17 + 2 + 2 unequal charges on the sphere S² with the logarithmic repulsion −ln r

21 classical particles lie on the unit sphere in ℝ³: 17 of kind A with charge q = 1, 2 of kind B with charge q = 3 and 2 of kind C with charge q = 4. A pair at chord distance r has the energy qq′ times −ln r. Enclose the lowest total energy E₀.

Bounds are rounded outwards (lower ones down, upper ones up). Unless stated otherwise, gaps come from the printed bounds.

With t = x·y = 1 − r²/2, two unit charges have f(t) = −½ ln(2 − 2t). The zonal polynomials of S² are P₁ = t, P₂ = (3t² − 1)/2, P₃ = (5t³ − 3t)/2, P₄ = (35t⁴ − 30t² + 3)/8, … By the addition theorem, Σ_ij z_i z_j P_k(t_ij) ≥ 0 for any weights z.

First take z = q. Then any h = Σ c_k P_k ≤ f with c₁, c₂, … ≥ 0 gives E₀ ≥ [961c₀ − 67h(1)]/2, as Σq = 31 and Σq² = 67. That is the Delsarte–Yudin problem for M = 961/67 ≈ 14.343 equal particles. If their low multipoles vanished, a particle's partners would have Σ t^j = M⟨t^j⟩ − 1, with the uniform average ⟨t^j⟩, that is −1, 3.7811, −1, 1.8687, −1, 1.049, … The best h of degree m touches f at the nodes t of their Gauss or Radau rule, with weights w, and proves 33.5 Σ w f. The table uses the unrounded t and w.
m | t (w) | f(t) | lower bound
1 | −0.075 (13.34) | −0.3827 | −171.1
2 | −1 (3.27), 0.225 (10.07) | −0.6931, −0.2189 | −149.9
3 | −0.624 (6.4), 0.431 (6.95) | −0.5891, −0.06482 | −141.32
4 | −1 (1.34), −0.395 (6.37), 0.507 (5.63) | −0.6931, −0.5129, 0.006947 | −139.28
5 | −0.848 (2.77), −0.248 (5.49), 0.534 (5.08) | −0.6536, −0.4573, 0.03560 | −138.82

A single h touches f at the same t for all pairs, whatever their charges. Instead give pairs of the kinds a and b their own h_ab = c_ab + Σ G_k[a, b] P_k ≤ f. If the matrices G_k are positive semidefinite, each multipole term T_k = ½ Σ_ij q_i q_j G_k[a_i, a_j] P_k(t_ij) is nonnegative, and E is a constant plus Σ_pairs qq′(f − h_ab) + Σ T_k. A certificate of degree 3, checked in interval arithmetic, is
h_AA = −0.24523 + 0.641 P₁ + 0.2489 P₂ + 0.1061 P₃
h_AB = −0.2491 + 0.6104 P₁ + 0.2149 P₂ + 0.0697 P₃
h_AC = −0.25314 + 0.5949 P₁ + 0.1976 P₂ + 0.0569 P₃
h_BB = −0.25743 + 0.5814 P₁ + 0.1857 P₂ + 0.0459 P₃
h_BC = −0.26276 + 0.5666 P₁ + 0.1707 P₂ + 0.0374 P₃
h_CC = −0.2685 + 0.5522 P₁ + 0.157 P₂ + 0.0306 P₃
The G_k pass an exact positivity test, with determinants 1.2×10⁻⁹, 2.8×10⁻⁹, 9.7×10⁻¹⁰. The constant is qq′c_ab for each pair, less ½q² Σ_k G_k[a, a] for each particle:
E₀ ≥ 136 × (−0.24523) + 102 × (−0.2491) + 136 × (−0.25314) + 9 × (−0.25743) + 48 × (−0.26276) + 16 × (−0.2685) − 8.5 × 0.996 − 9 × 0.813 − 16 × 0.7398 = −140.03167.

Semidefinite programs give the best certificates. The middle columns are the dual optimum's nearest shell with at least 0.05 partners, as t (partners), and are uncertified.
degree | A around A | A around B | A around C | B around B | B around C | C around C | lower bound | seconds
1 | 0.007 (16) | −0.064 (17) | −0.104 (17) | −0.14 (1) | −0.183 (2) | −0.226 (1) | −170.6 | 0.1
2 | 0.338 (12.69) | 0.236 (12.98) | 0.178 (11.18) | 0.122 (0.23) | 0.058 (1.95) | −0.011 (1) | −149.1 | 0.1
3 | 0.573 (8.67) | 0.436 (7.86) | 0.35 (8.83) | 0.285 (1) | 0.194 (1.22) | 0.101 (0.74) | −140.02 | 0.2
5 | 0.733 (5.3) | 0.526 (6.02) | 0.418 (7.49) | 0.319 (0.51) | 0.202 (1.56) | 0.078 (0.4) | −136.411 | 0.3
8 | 0.776 (3.61) | 0.585 (5.82) | 0.494 (6.45) | 0.353 (0.19) | 0.25 (0.84) | 0.145 (0.29) | −135.6187 | 0.5
13 | 0.775 (3.7) | 0.584 (5.71) | 0.498 (5.98) | −0.253 (0.43) | 0.256 (1.07) | 0.148 (0.26) | −135.6148 | 0.9
22 | 0.775 (3.7) | 0.584 (5.76) | 0.499 (5.95) | −0.252 (0.42) | 0.257 (1.04) | 0.148 (0.31) | −135.6147 | 1.8

The best of 800 numerical descents (point group C2) has its nearest pairs in these ranges (up to four in a row).
pairs | t (partners) | energy of all such pairs
A around A | 0.81 to 0.71 (3.76), 0.46 to 0.22 (3.88), 0.13 to 0.09 (0.59), 0.03 to −0.03 (0.47) | −28.7902
A around B | 0.59 to 0.54 (6), 0.06 to 0.001 (5), −0.47 to −0.57 (5), −0.68 (1) | −27.2394
A around C | 0.53 to 0.48 (5), −0.01 (1), −0.1 to −0.17 (3), −0.55 to −0.67 (4) | −52.0730
B around B | −0.99 (1) | −6.2209
B around C | 0.26 (1), −0.35 (1) | −16.6669
C around C | 0.11 (1) | −4.5847
So −135.6147 ≤ E₀ ≤ −135.5751. Relative to the correlation energy (the 49.24 saved over random positions), the gap is 6.6% with a single h of degree 5, and with matrices 71% at degree 1, 27% at 2, 9.0% at 3, 1.7% at 5, 0.089% at 8, 0.081% at 13 and 0.080% at 22.

From unrounded values, the last gap comes from f − h on AA pairs (39%), T₄ (10%), T₁₁ (8%), T₈ (6%) and other terms, each no larger (37% in all). In the degree-22 certificate, the top eigenvectors of G₁, G₂, …, times the charges, weight a C 3.6, 2.86, 1.87, 0.77, −0.28, −1.12 times as much as an A, against the charge ratio 4.